Two-mode Dicke model of 4 + 2 qubits with a direct dipole coupling

Qubits with Pauli matrices X, Y, Z form groups of N = 4 and 2, and Σₛ sums over group s. They couple to two untruncated modes through q = a + a†, q′ = b + b† and yₛ = ΣₛXᵢ/√Nₛ. In units of a's quantum,
H = a†a + 2.25b†b + 0.25Σ₁Zᵢ + 0.5Σ₂Zᵢ + 0.3qy₁ + 0.5qy₂ − 0.6q′y₁ + 0.3q′y₂ − 0.1y₂².
Enclose the ground energy E over all spin sectors, and ⟨q²⟩.

Bounds are rounded outwards (lower ones down, upper ones up), and product states' energies are rounded up. Gaps come from the printed numbers.

With |A|² = A†A, a†a = |a − a†|²/4 + q²/4 − 1/2, so the commuting coordinates x = (q, q′, y₁, y₂) have the potential xᵀKx/4, with K = [1, 0, 0.6, 1; 0, 2.25, −1.2, 0.6; 0.6, −1.2, 0, 0; 1, 0.6, 0, −0.4]. The qubits' splittings are Δ = 0.5, 1. If each group were an oscillator (Holstein–Primakoff), the squared frequencies would be the eigenvalues of diag(1, 2.25, 0.5, 1)(K + diag(0, 0, 0.5, 1)), so z⁴ − 6.9125z³ + 6.755625z² + 4.72375z + 0.5103 = 0 and z ≈ −0.351, −0.140, 1.87, 5.53. A negative root means that ⟨X⟩ = 0 is unstable at large N, so there is no estimate. A product state with ⟨X⟩ = 0.906, 0.83, and each mode in its best Gaussian state, gives E ≤ −2.668. Ritz's method on 7440 permutation-symmetric states about ⟨X⟩ = 0 gives E ≤ −2.784, a gain of C ≈ 0.116.

From below, subtract |A|²/4 for one operator A on each mode and each qubit, as if the ground state were a Gaussian in x.
For a: A = (a − a†) + 0.902q − 0.003q′ + 0.63y₁ + 0.701y₂. Its commutator leaves (0.902 − 1)/2 = −0.049.
For b: A = 1.5(b − b†) − 0.005q + 1.486q′ − 0.746y₁ + 0.316y₂. Its commutator leaves (2.229 − 2.25)/2 = −0.0105.
For a qubit of group 1: A = −icY + 1.083(X − y₁/√4) + (0.201q − 0.159q′ + 0.436y₁ − 0.094y₂)/√4. Its own X has the weight 1.083 + (0.436 − 1.083)/4 = 0.92125, so c = 0.5/0.92125 ≈ 0.54274 makes the commutator supply 0.25Z. In the sum over the group, Σ(X − y/√N)² = N − y² and its cross terms cancel, so the group costs 4(c² + 1.083²)/4 ≤ 1.468.
For a qubit of group 2: A = −icY + 1.432(X − y₂/√2) + (0.379q + 0.114q′ − 0.16y₁ + 1.022y₂)/√2. Its own X has the weight 1.432 + (1.022 − 1.432)/2 = 1.227, so c = 1/1.227 ≈ 0.81500, and the cost is 2(c² + 1.432²)/4 ≤ 1.358.
Let W's rows be the linear forms in x that end each A. What is left of K is
K + diag(0, 0, 1.083², 1.432²) − WᵀW = [0.002329, −0.001111, 0.001014, 0.000834; −0.001111, 0.003518, −0.00199, 0.001073; 0.001014, −0.00199, 0.003777, −0.00139; 0.000834, 0.001073, −0.00139, 0.006047].
That is positive semidefinite, with the nonzero pivots 0.0023, 0.0030, 0.0026, 0.0046, so E ≥ −0.049 − 0.0105 − 1.468 − 1.358 = −2.8855.

With more digits, and with parts of W left out:
restriction | lower bound | gap/C | time
no x in the modes' A (adiabatic) | −4.294 | 13 | 10 ms
W diagonal | −4.160 | 12 | 10 ms
no q or q′ in the qubits' A | −2.974 | 1.6 | 10 ms
no y in the modes' A | −3.543 | 6.5 | 10 ms
no restriction | −2.879 | 0.82 | 10 ms

Re-optimized squares give H + 0.05q² ≥ −2.668 and H − 0.05q² ≥ −3.232. Subtracting E ≤ −2.784 and dividing shows 2.32 ≤ ⟨q²⟩ ≤ 8.96 in the ground state, where a's vacuum has 1.

With one thing changed, and C taken afresh in each row:
change | product state's ⟨X⟩ | its energy | oscillator estimate | E | gap/C
mode–qubit couplings × 0.25 | 0, 0 | −2.10000 | −2.13948 | [−2.12853, −2.12842] | 0.0039
× 0.5 | 0, 0 | −2.1000 | −2.2389 | [−2.2077, −2.2062] | 0.014
× 0.75 | 0.636, 0.486 | −2.142 | unstable | [−2.391, −2.374] | 0.073
× 1.5 | 0.983, 0.963 | −4.873 | unstable | [−4.998, −4.897] | 4.2
× 2 | 0.995, 0.988 | −8.2337 | unstable | [−8.3128, −8.2422] | 8.3
each N × 4 | 0.907, 0.855 | −10.585 | unstable | [−10.770, −10.649] | 1.9
each N × 20 | 0.907, 0.861 | −52.822 | unstable | [−52.999, −52.881] | 2.0